Eight spin-½ bosons on Haldane's sphere at 2l = 4 with gate-screened repulsion, total spin 2

N = 8 spin-½ bosons share the 5 orbitals of one Landau level on a sphere, a finite shell with l = 2. That is the value 2l = (1/2) N of the bosonic integer Hall ν = 2 state. With n_m the number of pairs of angular momentum 2l − m (spin triplets for even m, singlets otherwise), and Haldane's pseudopotentials V_m as coefficients,
H = 0.671 n₀ + 0.2117 n₁ + 0.1266 n₂ + 0.0963 n₃ + 0.0852 n₄.
These are the rounded values for 1/r − 1/√(r² + 4) (in units of e²/εℓ) in the n = 0 Landau level, with r the chord in magnetic lengths ℓ and radius √2. There is no neutralizing background. Bound the lowest energy E with total spin S = 2.

Bounds are rounded outwards (lower ones down, upper ones up), and the certificate's constant down. Gaps come from the printed numbers.

The 5 numbers n_m ≥ 0 sum to 28, of which S(S + 1)/2 + 3N(N − 2)/8 = 21 are triplets. Spread evenly over the pair states they give 10.700, the mean energy of all 1,500 states with S = S_z = 2. The best S = 2 vector in 236 occupation states (10 ms) gives E ≤ 7.911. Gaps to the upper bound are given as shares of the 2.789 gained below that mean.

Minimizing ⟨H⟩ over mean n_m, under conditions that every state obeys, bounds E from below. The rank-k density multipole has the square G_k = 8 + 2 Σ R_k(m) n_m ≥ 0, where the 6j symbol in R_k(m) = 5(−1)^m{2 2 4−m; 2 2 k} makes it a polynomial in x = (4 − m)(5 − m)/12 − 1: R₁ = x, R₂ = (12 x² + x − 4)/7. The spin density gives G′_k = 24 + 2 (Σ_triplet − 3 Σ_singlet) R_k n_m ≥ 0.
With G₁ alone, the minimum 7.173 has n₀ = 39/7, n₁ = 7 and n₂ = 108/7, where R₁ ≈ 0.667, 0, −0.500 and G₁ = 0.
With G₁ and G₂ alone, the minimum 7.403 has n₀ = 213/35, n₁ = 7, n₂ = 96/7 and n₄ = 1.2, where R₂ ≈ 0.286, −0.571, −0.214, 1.000 and G₁ = G₂ = 0.
Each row gives the bound, and the multipole that its minimum violates most (relative to its constant term), both from unrounded n_m.
conditions | E ≥ | gap | worst multipole | time
G_k, k ≤ 1 | 7.173 | 26% | G₂ = −3.4 | <1 ms
G_k, k ≤ 2 | 7.403 | 18% | all ≥ 0 | <1 ms
all G_k, G′_k | 7.403 | 18% | all ≥ 0 | <1 ms
Onsager's choice, subtracting the potential's own multipole expansion, gives 6.926 (gap 35%).

A rounded certificate for the full linear program subtracts
0.205 G₁ + 0.067 G₂ + 0.071 (triplets − 21)
from H, leaving the constant −0.68500 and pair energies ≥ 0.28827. So E ≥ 28·0.28827 − 0.68500 ≥ 7.386. The best trial state's excess of 0.525 over that sits, by unrounded values, in G₂ (53%), G₁ (39%) and n₃ (5%), with the other 3% in smaller terms. The unrounded certificate, which isn't printed, proves the stronger 7.403.

In all, 7.403 ≤ E ≤ 7.911, with the lower bound from the unrounded certificate.

The mean n_m at each optimum, and the structure factor from all the unrounded n_m (uncertified):
m | x | spread evenly | linear program | best trial
0 | 0.67 | 12.60 | 6.09 | 7.16
1 | 0 | 4.90 | 7.00 | 6.70
2 | −0.50 | 7.00 | 13.71 | 11.65
3 | −0.83 | 2.10 | 0 | 0.30
4 | −1.00 | 1.40 | 1.20 | 2.20
G_k/8 for k = 1, …, 4, linear program: 0, 0, 2.14, 2.17.
Best trial: 0.12, 0.52, 1.64, 2.23.

The same conditions, spin by spin:
S | E ≥ | E ≤
0 | 7.189 | 7.374
1 | 7.260 | 7.720
2 | 7.403 | 7.911
3 | 7.618 | 7.964
4 | 8.211 | 8.445
The ground state must have S = 0 or 1. A Zeeman term −B S_z forces S = 4 when B > 0.827, and can't when 0 ≤ B < 0.247.